Bosons at fillings 2/3, 1 and 4 of the lowest Landau level, with V₀ = 1, V₂ = 0.1 and V₄ = 0.3

Spinless bosons on the infinite plane are confined to the lowest Landau level, with ν particles per flux quantum. A pair with relative angular momentum m costs Vₘ, with V₀ = 1, V₂ = 0.1 and V₄ = 0.3, and all others zero. We bound e, the least energy per particle, in this projected model.

Bounds are rounded outwards: lower ones down, and upper ones (the trial states' energies) up. Gaps and percentages come from the printed numbers.

The guiding centres Rⱼ have a structure factor s = ⟨|Σⱼ exp(ik·Rⱼ)|²⟩/N ≥ 0, averaged over angles and without the mean density's peak. Write x = k² and [f] = ∫s f exp(−x/2) dx. A particle has on average aₘ = 2ν − 2(−1)ᵐ + [Lₘ] ≥ 0 partners of relative angular momentum m, with Laguerre's Lₘ(x). The statistics make aₘ = 0 for odd m. With U = L₀ + 0.1L₂ + 0.3L₄ = 7/5 − (7/5)x + (19/20)x² − (1/5)x³ + (1/80)x⁴, e = ½ΣVₘaₘ = 1.4ν − 1.4 + [U]/2. Since s ≥ 0, any W ≤ U has [W] ≤ [U]. A certificate is a W whose moment the constraints bound from below. Interval arithmetic proves each inequality for all x > 0.

ν = 2/3.
W = 0.344L₀ − 0.269L₁ − 0.031L₃ + 0.292L₄ = 0.336 − 0.806x + 1.659x²/2 − 1.137x³/6 + 0.292x⁴/24 ≤ U

x | 0.5 | 1 | 2 | 4 | 5.4 | 7 | 10.7 | 15
U | 0.913 | 0.763 | 1.000 | 1.400 | 0.678 | −0.438 | 14.03 | 152
W | 0.117 | 0.182 | 0.721 | 1.371 | 0.678 | −0.447 | 14.02 | 151

So [W] = 1.872 − 0.672ν + 0.344a₀ + 0.292a₄, and e ≥ −7/15 + 0.712 = 92/375.

ν = 1.
W = −0.33L₁ − 0.02L₃ + 0.29L₄ = −0.06 − 0.77x + 1.68x²/2 − 1.14x³/6 + 0.29x⁴/24 ≤ U

x | 0.5 | 1 | 2 | 4 | 6.9 | 10 | 19.3
U | 0.913 | 0.763 | 1.000 | 1.400 | −0.398 | 7.400 | 625
W | −0.258 | −0.168 | 0.433 | 1.233 | −0.408 | 7.073 | 609

So [W] = 1.28 + 0.12ν + 0.29a₄, and e ≥ 0.7.

ν = 4. Use the same certificate.

So [W] = 1.28 + 0.12ν + 0.29a₄, and e ≥ 4.2 + 0.88 = 5.08.

From above, a condensate with one vortex in each cell of area 2π has e = νΣU(G²) exp(−G²/2), over all reciprocal vectors. The triangular lattice's first shells, of six each, have G² = 4π/√3 times 1, 3 and 4, where U = −0.4966, 1164 and 4739. The table sums all shells, unrounded. Laughlin's 1/p state has aₘ = 0 for m < p, so its energy is at most the largest that the constraints then allow.

State | ν = 2/3 | ν = 1 | ν = 4
triangular vortex lattice | 0.978 | 1.47 | 5.87
square vortex lattice | 1.201 | 1.81 | 7.21
domains of Laughlin's 1/2 and a vortex lattice | 1.039 (lattice at ν = 3/4) | 1.67 (lattice at ν = 5/4) | –

Optimized lower bounds follow, first from the pair constraints up to a given m, and last with one group of them left out.

Constraints | ν = 2/3 | ν = 1 | ν = 4 | Time
m ≤ 4 | 0.245 | 0.72 | 5.12 | 0.01 s
m ≤ 5 | 0.245 | 0.72 | 5.12 | 0.02 s
m ≤ 7 | 0.250 | 0.72 | 5.12 | 0.02 s
m ≤ 11 | 0.250 | 0.72 | 5.12 | 0.03 s
m ≤ 15 | 0.250 | 0.72 | 5.12 | 0.04 s
m ≤ 19 | 0.250 | 0.72 | 5.12 | 0.05 s
m ≤ 19 without the statistics' zeros | 0 | 0 | 4.03 | –
m ≤ 19 without aₘ ≥ 0 | −0.357 | 0.13 | 4.53 | –

With gaps relative to the best trial energy:
At ν = 2/3, 0.250 ≤ e ≤ 0.978 (74%).
At ν = 1, 0.72 ≤ e ≤ 1.47 (51%).
At ν = 4, 5.12 ≤ e ≤ 5.87 (13%).

The first amplitudes at the relaxations' optima are uncertified, and 0 means under 0.0005.

m | 0 | 2 | 4 | 6
ν = 2/3: aₘ with pair constraints | 0 | 5.02 | 0 | 5.17
in the best trial state | 1.55 | 4.09 | 0 | 5.71
ν = 1: aₘ with pair constraints | 0.72 | 7.38 | 0 | 4.36
in the best trial state | 2.32 | 6.13 | 0 | 8.57
ν = 4: aₘ with pair constraints | 7.66 | 25.85 | 0 | 29.04
in the best trial state | 9.28 | 24.53 | 0 | 34.28